Weighted clusters for the spin-1/2 Heisenberg model on a four-coordinated tetragonal net, J = (1, 0.8)

Spins 1/2 sit on an infinite four-coordinated tetragonal net. Its 3D cell has four sites (A1 to A4), and A4(0,0,−1) is A4 shifted by (0,0,−1) cells. Each cell's eight bonds form two symmetry classes:
class 1, J₁ = 1: A1–A2, A1–A3, A2–A4, A3–A4 (making squares)
class 2, J₂ = 0.8: A1–A4(0,0,−1), A1–A4(1,0,−1), A2–A3(0,1,0), A2–A3(1,1,0) (making chains)
H = Σ J Sᵢ·Sⱼ counts each bond once, with ħ = 1. Bound the ground-state energy per site, e.

Bounds are rounded outwards (lower ones down, upper ones up). Unless stated otherwise, gaps and percentages come from the printed numbers.

Let c₁, c₂ be the means of ⟨S·S⟩ over each class. Then e = c₁ + 0.8 c₂. Adding angular momenta shows 2c₁ + c₂ ≥ −5/4 on a three-arm star (A1, A2, A3, A4(0,0,−1)) and 2c₁ + 2c₂ ≥ −3/2 on a four-arm star (A1, A2, A3, A4(0,0,−1), A4(1,0,−1)). Multiplying by 0.2 and 0.3 and summing gives e ≥ −0.7000.

Any state bounds e from above. These repeat a unit along the given cell vectors, perhaps with commuting or disjoint gates on top, so that interval arithmetic can evaluate them on the infinite lattice.
optimized unit | repeated by | e ≤
eight unentangled spins | (1,1,−1) (1,0,0) (0,1,1) | −0.45 + 10⁻⁶
eight spins with 16 commuting gates exp(−iθSᶻSᶻ), one a bond, in local axes | (1,1,−1) (1,0,0) (0,1,1) | −0.5779
one 16-site cluster | (1,2,0) (1,0,0) (1,0,−2) | −0.5596
one 16-site cluster joined by four 4-site gates | (2,0,0) (1,1,−1) (1,−1,−1) | −0.5870

For Anderson's cluster bound, spread one cell's total couplings, 4 for c₁ and 3.2 for c₂, over the matching terms in a cluster, to make an operator W. Averaged over its symmetry copies, ⟨W⟩ = 4e in the ground state, so e ≥ λ/4 for its lowest eigenvalue λ. The weights can be tuned, and other terms added with weights that cancel over equivalent places, since neither changes that average. These are six of 45 clusters tried with tuned weights, each the best trade-off of bound and simplicity in its size range, except V, picked as a weaker contrast:
I, A1 with its four neighbours: A1, A2, A3, A4(0,0,−1), A4(1,0,−1)
II, A1 with its four neighbours and three further sites: A1, A2, A3, A4, A4(0,0,−1), A4(1,0,−1), A1(0,0,1), A1(−1,0,1)
III, A1 with its four neighbours and five further sites: A1, A2, A3, A4, A4(0,0,−1), A4(1,0,−1), A2(0,−1,0), A3(0,1,0), A2(−1,−1,0), A3(1,1,0)
IV, a class-1 square with its eight neighbours: A1, A2, A4, A3, A1(0,0,1), A2(0,−1,0), A3(0,1,0), A4(0,0,−1), A1(−1,0,1), A2(−1,−1,0), A3(1,1,0), A4(1,0,−1)
V, a hexagon with four of its twelve neighbours and two further sites: A1, A2, A3(0,1,0), A2(−1,0,0), A1(−1,0,0), A4(0,0,−1), A3, A4, A3(−1,0,0), A4(−1,0,0), A1(−1,0,1), A2(−1,−1,0)
VI, A1 with its four neighbours and eleven further sites: A1, A2, A3, A4, A4(0,0,−1), A4(1,0,−1), A1(0,0,1), A1(−1,0,1), A2(0,−1,0), A3(0,1,0), A2(−1,−1,0), A3(1,1,0), A2(0,0,−1), A3(0,0,−1), A2(1,0,−1), A3(1,0,−1)

The table has certified lower bounds on e, with the number of free weights in brackets. The gap is from a row's best bound to the best trial state's energy, relative to that energy's magnitude, 0.5870.
cluster | sites | bonds by class | equal weights | tuned weights | added pair terms | added four-site terms | gap | seconds
I | 5 | 2+2 | −0.6785 | none free | none free | none free | 16% | <0.1
II | 8 | 4+4 | −0.6650 | none free | −0.6540 (1) | none free | 11% | 0.4
III | 10 | 4+6 | −0.6649 | −0.6587 (2) | −0.6537 (7) | −0.6537 (64) | 11% | 0.6
IV | 12 | 4+8 | −0.6537 | none free | none free | none free | 11% | 0.2
V | 12 | 8+8 | −0.7082 | none free | none free | none free | 21% | 0.1
VI | 16 | 8+8 | −0.6860 | −0.6406 (4) | −0.6309 (19) | not run | 7.5% | 30
On VI, tuned weights close 46% of the gap from −0.6860 and added pair terms 9.8%. The 10 sites of III beat the 12 of V by 0.0545.

Number the sites of VI from 1 to 16. Each row's terms share its weight evenly.
for | terms | equal weight | mean in a ground state of that W | tuned weight
c₁ | 1–2, 1–3 | 1 | −0.336 | 2.2
c₁ | 2–4, 3–4 | 1 | −0.276 | 1.2
c₁ | 5–13, 5–14, 6–15, 6–16 | 2 | −0.477 | 0.6
c₂ | 1–5, 1–6 | 0.8 | −0.227 | 1.5
c₂ | 2–10, 2–12, 3–9, 3–11 | 1.6 | −0.407 | 1.3
c₂ | 4–7, 4–8 | 0.8 | −0.433 | 0.4
Equal weights let c₁ be −0.477 on 5–13 but −0.276 on the equivalent 2–4. Tuning gives these two terms the weights 0.15 and 0.60, and both means become −0.377 in a mixture of the tuned W's lowest states. For total Sᶻ = 0, 1, 2, 3, 4, W's lowest levels are −2.5622, −2.5622, −2.5622, −2.5101, −2.4065, and no other sector goes below the least of them. With these rounded weights, interval Cholesky factorization proves W ≥ −2.5622, so e ≥ −0.6406.

That optimum still tells apart operators that the lattice makes equivalent. Added terms equalize the sets (a), (b) and (c) in turn, each the best of up to four tried, using nine of the 15 further free weights.
set | added terms | mean just before its turn | weight
(a) | S·S on 1–9, 1–10, 1–11, 1–12 | 0.197 | −0.09
(a) | S·S on 1–13, 1–14, 1–15, 1–16 | 0.179 | −0.91
(a) | S·S on 2–5, 2–6, 3–5, 3–6 | 0.200 | 0.29
(a) | S·S on 2–7, 2–8, 3–7, 3–8 | 0.217 | 0.2
(a) | S·S on 4–9, 4–10, 4–11, 4–12 | 0.222 | 0.51
(b) | S·S on 1–4 | 0.218 | −0.1
(b) | S·S on 2–3 | 0.219 | −0.25
(b) | S·S on 13–14, 15–16 | 0.250 | 0.35
(c) | S·S on 5–6 | 0.227 | −0.26
(c) | S·S on 7–8 | 0.250 | 0.01
(c) | S·S on 9–11, 10–12 | 0.250 | 0.25
(c) | S·S on 13–15, 14–16 | 0.212 | 0
The six earlier weights are now 2.37, 1.01, 0.62, 1.44, 1.53, 0.23. With this rounding, W ≥ −2.5278, so e ≥ −0.6320, a gain of 0.0086. With unrounded weights, the three steps bring 58%, 27% and 15% of the gain. The table's −0.6309 comes from a separate certificate, with all 19 free weights tuned to seven decimals.

The best lower bound is the table's entry for VI with added pair terms, whose certificate isn't printed. So −0.6309 ≤ e ≤ −0.5870, which is 0.1370 to 0.1809 below the unentangled state's −0.45. Quantum Monte Carlo on 1152 sites at temperature 1/40 gives an uncertified −0.5970 ± 0.0001, 77% of the way from the lower bound to the upper.
uncertified mean | optimum of cluster VI | best trial state | difference × coefficient in e
c₁ | −0.3714 | −0.3719 | −0.0005
c₂ | −0.3242 | −0.2690 | 0.0442
The last column adds up to 0.0437, which differs from cluster VI's gap of 0.0439 owing to rounding.

Reusing cluster IV, without added terms, at other values of J₂ gives these bounds, beside its uncertified means:
J₂ | e ≥ | c₁ | c₂
0.2 | −0.5109 | −0.49 | −0.11
0.4 | −0.5431 | −0.46 | −0.21
0.6 | −0.5923 | −0.42 | −0.28
1 | −0.7239 | −0.36 | −0.37
1.2 | −0.8006 | −0.32 | −0.40
1.6 | −0.9673 | −0.27 | −0.43
Used as a trial state at another J₂, the original ground state has energy e + (c₂)(J₂ − 0.8), which can't be below that row's bound. Since e ≤ −0.5870, J₂ = 1.6 gives c₂ ≥ (−0.9673 + 0.5870)/0.8 ≥ −0.476 and J₂ = 0.2 gives c₂ ≤ (−0.5109 + 0.5870)/(−0.6) ≤ −0.126.